Josephson array at offset charge 1/2 on the square lattice: moment bootstrap

On the infinite square lattice, each site has a phase θ and an integer charge n = −i∂/∂θ. A site has 4 neighbours. With ν = n − 1/2 and θ_ij = θ_i − θ_j,
H = ½ Σ ν_i² − (1/8) Σ_⟨ij⟩ cos θ_ij.
Bound the ground-state energy per site, e.

Bounds and proved ranges are rounded outwards (lower ends down, upper ends up). Gaps come from the rounded bounds.

A first lower bound is an uncertainty relation. Let C + iS = (1/8) Σ_j exp i(θ − θ_j) around a site, so that C² + S² ≤ 1/4. For A = ν − i(3/4)S, A†A ≥ 0 reads ν² ≥ ¾C − (9/16)S². A site's energy is at least ½ν² − ½C ≥ (9/32)C² − (1/8)C − 9/128, so e ≥ −97/1152. Using instead ν² ≥ 1/4 and C ≤ 1/2 gives −1/8.

Trial states give the upper bounds 0.0457 from a mean-field product with ⟨n⟩ = 0.50 and |⟨exp iθ⟩| = 0.62; 0.0422 from a product of clusters of 4 sites.

The bootstrap works with the moments of a large periodic lattice's ground state, which stays a ground state when averaged over the space group, complex conjugation, the global phase and (θ, ν) → (−θ, −ν). Let 1 be a neighbour of site 0, with a prime for another such neighbour, and average over the choices. Products are Weyl-ordered. Then
e = ½⟨ν²⟩ − ¼⟨cos(θ₀ − θ₁)⟩.
Minimizing this under constraints that the ground state obeys gives a lower bound. For any operators O, the matrix ⟨O†O′⟩ is positive (positivity), and ⟨[H, O]⟩ = 0 (stationarity). As no O can lower the energy, the matrix G(O, O′) = ½⟨O†[H, O′] + O′†[H, O]⟩ is positive too (stability). For example,
⟨[H, ν₀ exp i(θ₀ − θ₁)]⟩ = −1/16 − (3/16)⟨cos(θ₁ − θ₁′)⟩ − ⟨ν₀ν₁ cos(θ₀ − θ₁)⟩ + ⟨ν₀² cos(θ₀ − θ₁)⟩ + (1/16)⟨cos(2θ₀ − 2θ₁)⟩ + (3/16)⟨cos(2θ₀ − θ₁ − θ₁′)⟩ = 0
G(ν, ν) = ¼⟨cos(θ₀ − θ₁)⟩
G(exp(iθ), exp(iθ)) = 1/2
G(ν exp(iθ), ν exp(iθ)) = 1/8 + (3/2)⟨ν²⟩ + ¼⟨cos(θ₀ − θ₁)⟩
G(exp(iθ), ν exp(iθ)) = 1/4 + ⟨ν²⟩

The first rung is positivity for the operators 1, ν₀, and ν_j and exp ±iθ_0j for the 4 neighbours j of site 0. Later rungs add stationarity and stability, which grow with the moments in use, and these groups of operators (not counting any that the first rung has):
phases (25 operators): exp iθ within three steps
far (32 operators): ν and exp iθ_ij on bonds with an end within one step
two-step (28 operators): exp iθ_ik for two-step paths ijk that contain site 0
doubles (44 operators): exp 2iθ_ij on bonds at site 0, and exp ±i(θ_ji + θ_jk) for paths ijk that contain site 0
kicks (26 operators): exp iθ_i times 1, ν_i, ν_j or exp iθ_ij on the same bonds
currents (16 operators): ν_i exp ±iθ_ij there
integers: ⟨O†N(N − 1)O′⟩ is positive for phase factors O, as N = n₀ or n₀ + n_j is a whole number
Each dual certificate is checked in interval arithmetic. Its residual is controlled by a priori bounds from ⟨ν²⟩ ≤ 0.76, which holds because e is at most the energy of n = 0.

Each row keeps the earlier constraints. Where there was a choice, the first column shows the gap that each candidate would leave, and the best was taken. Gaps to 0.0422 are relative to the best trial state's gain over the state n = 0, which is 1/8 − 0.0422 = 0.0828.
gap if added | added | moments | largest matrix | e ≥ | gap | seconds (other candidates excluded)
– | first rung | 10 | 14 | −0.0622 | 126% | 0.01
phases 126%, far 121%, two-step 107%, doubles 101%, kicks 88%, currents 89%, integers 87%, stationarity 126%, stability 126% | integers | 42 | 14 | −0.0301 | 87% | 0.02
phases 87%, far 81%, two-step 73%, doubles 65%, kicks 41%, currents 38%, stationarity 86%, stability 87% | currents | 48 | 30 | 0.0105 | 38% | 0.03
phases 33%, far 30%, two-step 24%, doubles 33%, kicks 33%, stationarity 38%, stability 37% | two-step | 145 | 58 | 0.0220 | 24% | 0.09
phases 24%, far 24%, doubles 24%, kicks 24%, stationarity 24%, stability 24% | far | 192 | 90 | 0.0226 | 24% | 0.2
phases 24%, doubles 23%, kicks 24%, stationarity 23%, stability 23% | doubles | 330 | 134 | 0.0235 | 23% | 0.5
phases 23%, kicks 23%, stationarity 22%, stability 22% | stability | 430 | 134 | 0.0243 | 22% | 0.9
phases 22%, kicks 21%, stationarity 21% | stationarity | 430 | 134 | 0.0247 | 21% | 0.9
phases 21%, kicks 21% | phases | 437 | 134 | 0.0247 | 21% | 0.9
– | kicks | 513 | 134 | 0.0253 | 20% | 1
The last rung has 50 stationarity equations. Its gap is 75% without integers, 23% without currents, 21% without two-step, 21% without kicks, 21% without phases, 21% without doubles, 21% without far, 21% without stability and 21% without stationarity.

Some optimal moments of the first and last rungs follow. They are uncertified, and quantities at an optimum use their unrounded values. Extremizing a moment on the last rung, with the energy held below the best trial state's, proves a range for it. A dash marks a first-rung moment that isn't in e.
moment | first rung | last rung | proved range
⟨ν²⟩ | 0.087 | 0.279 | 0.257 to 0.333
⟨cos(θ₀ − θ₁)⟩ | 0.42 | 0.46 | 0.34 to 0.50
⟨ν₀ν₁⟩ | – | −0.05 | −0.14 to 0.07
⟨cos(2θ₀ − 2θ₁)⟩ | – | 0.02 | −0.04 to 0.09
At the last optimum, G(exp(iθ), ν exp(iθ))² ≤ G(exp(iθ), exp(iθ)) G(ν exp(iθ), ν exp(iθ)) reads 0.529² ≤ 0.500 × 0.658. In all, 0.0253 ≤ e ≤ 0.0422.

With integers, currents, two-step, far and doubles added, at other Josephson couplings:
factor | e ≥ | trial state's e | ⟨ν²⟩
1/4 | 0.1025 | 0.1076 | 0.249 to 0.271
1/2 | 0.0781 | 0.0880 | 0.249 to 0.302
2 | −0.105 | −0.071 | 0.25 to 0.53
4 | −0.410 | −0.350 | 0.30 to 0.85